Two-dimensional H₂⁺ at a bond length of 0.4 in an elliptical cavity: a lower bound from the local energy, built term by term

An electron moves in the xz plane around two fixed nuclei on the z axis: A, of charge 1, at z = −0.2, and B, of charge 1, at z = 0.2. Its distances are a from A and b from B. A hard wall confines it to a + b ≤ 0.8. E is the ground-state energy. In atomic units, without the constant Coulomb energy between A and B,
  H = −∇²/2 + V, with V = −1/a − 1/b.
A large variational calculation gives E ≈ 8.1520 (computed). The task is to prove a lower bound without a basis set.

Use the elliptic coordinates λ = 5(a + b)/2 and μ = 5(a − b)/2, and let p = λ² − μ², so that 1 ≤ λ ≤ 2, −1 ≤ μ ≤ 1 and V = −10λ/p. The lowest state is unique and has no nodes, so it is a function of λ and μ that is even in μ. With Δ = ∇²,
  |∇λ|² = 25(λ² − 1)/p, |∇μ|² = 25(1 − μ²)/p, ∇λ·∇μ = 0, Δλ = 25λ/p, Δμ = −25μ/p.

The local energy of φ = exp(−S) is
  W = Hφ/φ = V + ΔS/2 − |∇S|²/2.
For any state ψ of this form, integration by parts gives ⟨ψ|H − W|ψ⟩ = ∫|∇ψ − ψ∇φ/φ|²/2 ≥ 0, so E ≥ inf W (Barta's inequality). Here S must be finite inside the region. It may have cusps, but no kink across a line, which would add a delta function to W. W is concave in the coefficients of S, so optimizing them is a convex problem with one constraint for each configuration, and only a few constraints are active. Adding a multiple of f to S changes W at the rate Δf/2 − ∇S·∇f. It can raise the best bound by at most its coefficient times the sum of these rates, weighted by the active constraints' Lagrange multipliers. Limits are for ε → 0⁺. Where W diverges, the constraint is that its leading coefficient is not negative, and the rates are those of that coefficient. The rates use the printed coefficients. Multipliers and optimized values are only computed. The multipliers add up to 1, apart from those where W diverges, and negligible ones are left out. “Proved” means that W ≥ the bound, with its denominators cleared, was verified rigorously for all configurations by Bernstein subdivision. Proved bounds are rounded down, and the gaps and their percentages come from the bounds and E as printed.

Start with S = αλ + β ln(2 − λ), for which
  W = 5(5α − 4)λ/(2p) − 25βλ/(2p(2 − λ)) − 25β(λ² − 1)/(2p(2 − λ)²) − 25(α − β/(2 − λ))²(λ² − 1)/(2p).
With β = −1 and α = 0.2, E ≥ 4.7 is proved, which leaves a gap of 3.5 to the computed E.
At the optimum, the active constraints are:
  (1) λ = 1.19, μ = 0 (in the midplane): multiplier 1
  (2) λ = 2 − ε, μ = 0 (at the wall, in the midplane): ε²W → −75β²/8 − 75β/8, multiplier 0.59
Constraint (1) lies on μ = 0, where
  W = 5(5α − 4)/(2λ) − 25β/(2λ(2 − λ)) − 25β(λ² − 1)/(2λ²(2 − λ)²) − 25(α − β/(2 − λ))²(λ² − 1)/(2λ²).

Each new term comes from a scan of simple ones, with constants sized from the variational wave function. Every candidate in turn is added, with all the coefficients roughly optimized, and one is picked by how much of the gap it closes, with a penalty for a long Δf. The other candidates shown are sampled afterwards, favouring those that gain, but leaving out any that beat it or nearly tie. Pairs of the candidates shown are tried too, though some may be skipped. A pair is kept only if it looks clearly better than those tried that include the term picked and have no tiny coefficient. The search also tries dropping a term that it added earlier, or changing any constant in it. These tries are reported only when they are adopted.

Round 1. About 35 candidates are tried for a term γf, including these:
  f = μ²/(1 + μ²), Δf = (50(1 − 2μ²)/(1 + μ²) + 50(6μ⁴ − 5μ²)/(1 + μ²)² + 200(μ⁴ − μ⁶)/(1 + μ²)³)/p.
  f = μ², Δf = 50(1 − 2μ²)/p.
  f = ln(1 + μ²), Δf = (50(1 − 2μ²)/(1 + μ²) + 100(μ⁴ − μ²)/(1 + μ²)²)/p.
  f = μ⁶, Δf = 150(5μ⁴ − 6μ⁶)/p.
  f = λ³, Δf = 75(3λ³ − 2λ)/p.
  f = ln(0.5 + λ²), Δf = (50(2λ² − 1)/(0.5 + λ²) + 100(λ² − λ⁴)/(0.5 + λ²)²)/p.
  f = μ²/λ, Δf = 25(2/λ − 2μ²/λ³ − 3μ²/λ)/p.
With all the coefficients optimized again:
  f | rates at (1), (2) | weighted sum | best γ | bound
  μ²/(1 + μ²) | 18, 0 | 18 | 0.092 | 5.5
  μ² | 18, 0 | 18 | 0.14 | 7.0
  ln(1 + μ²) | 18, 0 | 18 | 0.13 | 6.0
  μ⁶ | 0, 0 | 0 | no gain (meaning under about 1% of what is left to gain)
  λ³ | 26, 0 | 26 | 0.017 | 5.1
  ln(0.5 + λ²) | −1.9, 0 | −1.9 | −0.23 | 5.1
  μ²/λ | 15, 0 | 15 | 0.12 | 6.4
Keep μ², so that S = αλ + β ln(2 − λ) + γμ².
With γ = 0.14, β = −1 and α = 0.14, E ≥ 6.98 is proved, which leaves a gap of 1.2.
At the optimum, the active constraints are:
  (1) λ = 1.196, μ = 0.66 (0.11 from B): multiplier 1
  (2) λ = 2 − ε, μ = 0 (at the wall, in the midplane): ε²W → −75β²/8 − 75β/8, multiplier 0.89

Round 2. About 30 candidates are tried for a term δf, including these:
  f = ln(1 + λ + μ) + ln(1 + λ − μ), Δf = (25(λ − μ)/(1 + λ + μ) + 25(μ² − λ²)/(1 + λ + μ)² + 25(λ + μ)/(1 + λ − μ) + 25(μ² − λ²)/(1 + λ − μ)²)/p.
  f = λ³.
  f = ln(λ), Δf = 25/(λ²p).
  f = ln(0.5 + λ²).
  f = ln(2 + μ) + ln(2 − μ), Δf = 50(7μ² − 4)/((λ² − μ²)(μ² − 4)²).
With all the coefficients optimized again:
  f | rates at (1), (2) | weighted sum | best δ | bound
  ln(1 + λ + μ) + ln(1 + λ − μ) | −3.5, 0 | −3.5 | −0.11 | 7.36
  λ³ | 39, 0 | 39 | 0.027 | 7.87
  ln(λ) | −3.7, 0 | −3.7 | −0.24 | 7.74
  ln(0.5 + λ²) | −2.6, 0 | −2.6 | −0.37 | 7.93
  ln(2 + μ) + ln(2 − μ) | −0.91, 0 | −0.91 | −0.12 | 7.11
Keep ln(0.5 + λ²), so that S = αλ + β ln(2 − λ) + γμ² + δ ln(0.5 + λ²).
With δ = −0.36, γ = 0.155, β = −1 and α = 0.623, E ≥ 7.92 is proved, which leaves a gap of 0.23.
At the optimum, the active constraints are:
  (1) λ = 1.057, μ = 0.65 (0.081 from B): multiplier 0.67
  (2) λ = 1.498, μ = 0.65 (0.17 from B): multiplier 0.33
  (3) λ = 2 − ε, μ = 0 (at the wall, in the midplane): ε²W → −75β²/8 − 75β/8, multiplier 0.46

Round 3. About 20 candidates are tried for a term ηf, including these:
  f = μ⁴, Δf = 100(3μ² − 4μ⁴)/p.
  f = ln(1 + μ²).
  f = 1/λ, Δf = 25(1/λ − 2/λ³)/p.
  f = μ²/(1 + μ²).
With all the coefficients optimized again:
  f | rates at (1), (2), (3) | weighted sum | best η | bound
  μ⁴ | 35, 13, 0 | 28 | 0.0064 | 8.099
  ln(1 + μ²) | −8.6, −3.3, 0 | −6.9 | −0.023 | 8.052
  1/λ | −8.87, 17.4, 0 | −0.20 | no gain
  μ²/(1 + μ²) | −12, −4.6, 0 | −9.6 | −0.014 | 8.031
Keep μ⁴, so that S = αλ + β ln(2 − λ) + γμ² + δ ln(0.5 + λ²) + ημ⁴.
With η = 0.0065, δ = −0.37, γ = 0.1552, β = −1 and α = 0.6325, E ≥ 8.096 is proved, which leaves a gap of 0.056.

So far, S = 0.6325λ − ln(2 − λ) + 0.1552μ² − 0.37 ln(0.5 + λ²) + 0.0065μ⁴
gives E ≥ 8.096. The gap is 1.6% of the first one. Optimized, all the terms give 8.099, and leaving out one that was added earlier would give:
  without μ²: 5.1
  without ln(0.5 + λ²): 7.11

The search went further. Those steps are left out, as each gained little or was not proved, but they did lead to a better bound. The best one proved is E ≥ 8.105, which leaves a gap of 0.047, and comes from
  S = 0.6324λ − ln(2 − λ) + 0.15558μ² − 0.37 ln(0.5 + λ²) + 0.0058μ⁴ + 0.0005μ⁶.